Cutting a C₁₂H₁₂ hydrocarbon with one pentagon into fragments: lower bounds in the extended Hubbard model

The molecule is C₁₂H₁₂, with the SMILES C=CC1=CC(=C)C(C=C)=C1C=C. Its 12 carbons, numbered in that order, have one π orbital each, and the 12 bonds are 1–2–3–4–5–6, 7–8–9, 10–11–12, 3–10, 5–7 and 7–10. The Hamiltonian is H = −t Σ hᵢⱼ + U Σ nᵢ↑nᵢ↓ + V Σ (nᵢ − 1)(nⱼ − 1), where hᵢⱼ = Σσ (c†ᵢσ cⱼσ + h.c.) hops along a bond. Here t = 1, U = 8 and V = 1 on the bonds, so energies are in units of t.

We bound E₀, the lowest energy of this finite lattice model with 12 π electrons, using interacting pieces of at most six atoms.

Bounds are rounded outwards (lower ones down, upper ones up). Gaps and percentages come from the printed numbers.

From above, the best determinant found, which breaks spin symmetry with |n↑ − n↓| up to 0.96, gives −3.083 and a Lanczos vector of spin 0 over 853,776 determinants gives E₀ ≤ −4.299, with a hopping energy of −8.00. For a lower bound, put xᵢ = nᵢ − 1 and qᵢ = xᵢ²/2. Since Σxᵢ = 0, the on-site terms equal 8Σqᵢ, and any multiple μΣxᵢ can be subtracted. If H is cut into pieces, E₀ is at least the sum of their lowest eigenvalues, each taken over all electron numbers N and spins S (Anderson's bound).

Start with the stars (an atom and its neighbours). A piece that lies inside a larger one is dropped. Each term is shared equally among those of the eight pieces that contain it. Here μ = 0. Like pieces share a row.

piece | how many | N, S | energy ≥
−h₁₂ − (1/2)h₂₃ + 8q₁ + 4q₂ + 2q₃ + x₁x₂ + (1/2)x₂x₃ | 3 | 3, 1/2 | −0.8185
−(1/2)(h₂₃ + h₃₄ + h₃,₁₀) + 4q₂ + 2(q₃ + q₁₀) + (8/3)q₄ + (1/2)(x₂x₃ + x₃x₄ + x₃x₁₀) | 2 | 4, 1 | −0.8279
−(1/2)(h₃₄ + h₄₅) + 2q₃ + (8/3)(q₄ + q₅) + (1/2)(x₃x₄ + x₄x₅) | 1 | 3, 1/2 | −0.6168
−(1/2)(h₃,₁₀ + h₇,₁₀ + h₁₀,₁₁) + 2(q₃ + q₇ + q₁₀) + 4q₁₁ + (1/2)(x₃x₁₀ + x₇x₁₀ + x₁₀x₁₁) | 1 | 4, 1 | −0.8663
−(1/2)(h₄₅ + h₅₇) − h₅₆ + (8/3)(q₄ + q₅) + 8q₆ + 2q₇ + (1/2)(x₄x₅ + x₅x₇) + x₅x₆ | 1 | 4, 1 | −1.0643

So E₀ ≥ −3×0.8185 − 2×0.8279 − 0.6168 − 0.8663 − 1.0643 = −6.6587. The pieces' ground states disagree: ⟨h₄₅⟩ is 0.63 in {4, 5, 6, 7} but 0.93 in {3, 4, 5} (the trial state has 0.44), and ⟨q₁₀⟩ is 0.025 in {10, 11, 12} but 0.136 in {3, 7, 10, 11} (the trial state has 0.055). Moving a little of a term to the piece where it contributes the higher energy raises the sum.

The next table tunes the shares, then adds a free-electron piece that spans the whole graph (its minimum is −Σ|one-electron levels|), and then lets overlapping pieces trade terms Sᵢ·Sⱼ, xᵢxⱼ and longer hops that cancel in the sum. Each entry has its own tuned μ. A linking piece is a bond that those rings miss, with its neighbours if that makes at most six.

pieces | how many | atoms in each | equal | tuned | free piece | trades | gap/hopping energy | seconds
bonds | 12 | 2 | −12.631 | −12.001 | −10.254 | −10.254 | 74% | 2.2
stars | 8 | 3–4 | −6.659 | −5.062 | −5.062 | −5.030 | 9.1% | 5.0
connected triples | 16 | 3 | −7.710 | −6.170 | −6.170 | −6.111 | 23% | 8.3
pentagons with linking pieces | 5 | 4–5 | −5.724 | −4.773 | −4.773 | −4.641 | 4.3% | 9.5
connected sets of four | 26 | 4 | −7.594 | −5.056 | −5.056 | −4.855 | 7.0% | 55
bonds with all their neighbours | 8 | 5–6 | −6.612 | −4.765 | −4.765 | −4.565 | 3.3% | 47

For the bonds with all their neighbours, the three steps remove 80%, 0% and 9% of the equal shares' gap.

Here is a whole certificate on the bonds with all their neighbours, with the shares from the column “tuned” rounded. Here μ = 0. A piece's slack is its mean in the trial state less its bound.

piece | copies | N, S | energy ≥ | slack
−h₁₂ − 0.89h₂₃ − 0.41h₃₄ − 0.34h₃,₁₀ + 8q₁ + 7.89q₂ + 4.96q₃ + 0.84q₄ − 0.07q₁₀ + x₁x₂ + 0.5x₂x₃ + 0.26x₃x₄ + 0.17x₃x₁₀ | 1 | 5, 1/2 | −1.077 | 0.069
−0.04h₂₃ − 0.13h₃₄ − 0.08h₃,₁₀ − 0.02h₄₅ + 0.05(q₂ + q₁₀) + 0.9q₃ + 0.84q₄ + 0.01q₅ + 0.14x₂x₃ − 0.05x₃x₄ − 0.04x₃x₁₀ + 0.26x₄x₅ | 1 | 5, 1/2 | −0.107 | 0.022
−0.07h₂₃ − 0.15h₃₄ − 0.25h₃,₁₀ − 0.1h₇,₁₀ − 0.05h₁₀,₁₁ + 0.06(q₂ + q₁₁) + 1.84q₃ + 0.25q₄ + 0.03q₇ + 1.68q₁₀ + 0.36x₂x₃ + 0.03x₃x₄ + 0.05x₃x₁₀ + 0.14x₇x₁₀ + 0.45x₁₀x₁₁ | 1 | 5, 1/2 or 7, 1/2 | −0.242 | 0.055
−0.31h₃₄ − 0.76h₄₅ − 0.71h₅₆ − 0.46h₅₇ + 0.25q₃ + 5.93q₄ + 5.36q₅ + 5.47q₆ − 0.08q₇ + 0.76x₃x₄ + 0.8x₄x₅ + 0.51x₅x₆ − 0.41x₅x₇ | 1 | 5, 1/2 | −0.865 | 0.098
−0.09h₃,₁₀ − 0.06h₅₇ − 0.05(h₇₈ + h₁₀,₁₁) − 0.23h₇,₁₀ + 0.06q₃ + 0.03q₅ + 1.4q₇ + 0.08q₈ + 1.53q₁₀ + 0.07q₁₁ + 0.18x₃x₁₀ + 0.25x₅x₇ + 0.33x₇x₈ − 0.13x₇x₁₀ + 0.37x₁₀x₁₁ | 1 | 6, 0 | −0.185 | 0.041
−0.24h₃,₁₀ − 0.29h₇,₁₀ − 0.9h₁₀,₁₁ − h₁₁,₁₂ − 0.01q₃ + 0.36q₇ + 4.63q₁₀ + 7.87q₁₁ + 8q₁₂ + 0.64x₃x₁₀ + 0.45x₇x₁₀ + 0.18x₁₀x₁₁ + x₁₁x₁₂ | 1 | 5, 1/2 | −0.977 | 0.070
−0.22h₄₅ − 0.29h₅₆ − 0.31h₅₇ − 0.05h₇₈ − 0.13h₇,₁₀ + 0.14q₄ + 2.53(q₅ + q₆) + 2.08q₇ + 0.09q₈ − 0.01q₁₀ − 0.06x₄x₅ + 0.49x₅x₆ + 0.27x₅x₇ + 0.59x₇x₈ + 0.09x₇x₁₀ | 1 | 6, 0 | −0.379 | 0.057
−0.17h₅₇ − 0.9h₇₈ − 0.25h₇,₁₀ − h₈₉ + 0.07q₅ + 4.21q₇ + 7.83q₈ + 8q₉ + 0.19q₁₀ + 0.89x₅x₇ + 0.08x₇x₈ + 0.45x₇x₁₀ + x₈x₉ | 1 | 5, 1/2 | −0.938 | 0.058

So E₀ ≥ −1.077 − 0.107 − 0.242 − 0.865 − 0.185 − 0.977 − 0.379 − 0.938 = −4.770. The slacks add up to 0.470, which is this certificate's gap up to rounding, and 21% of that lies in the piece on {3, 4, 5, 6, 7}. The best entry in the table of all the cuts gives −4.565 ≤ E₀ ≤ −4.299.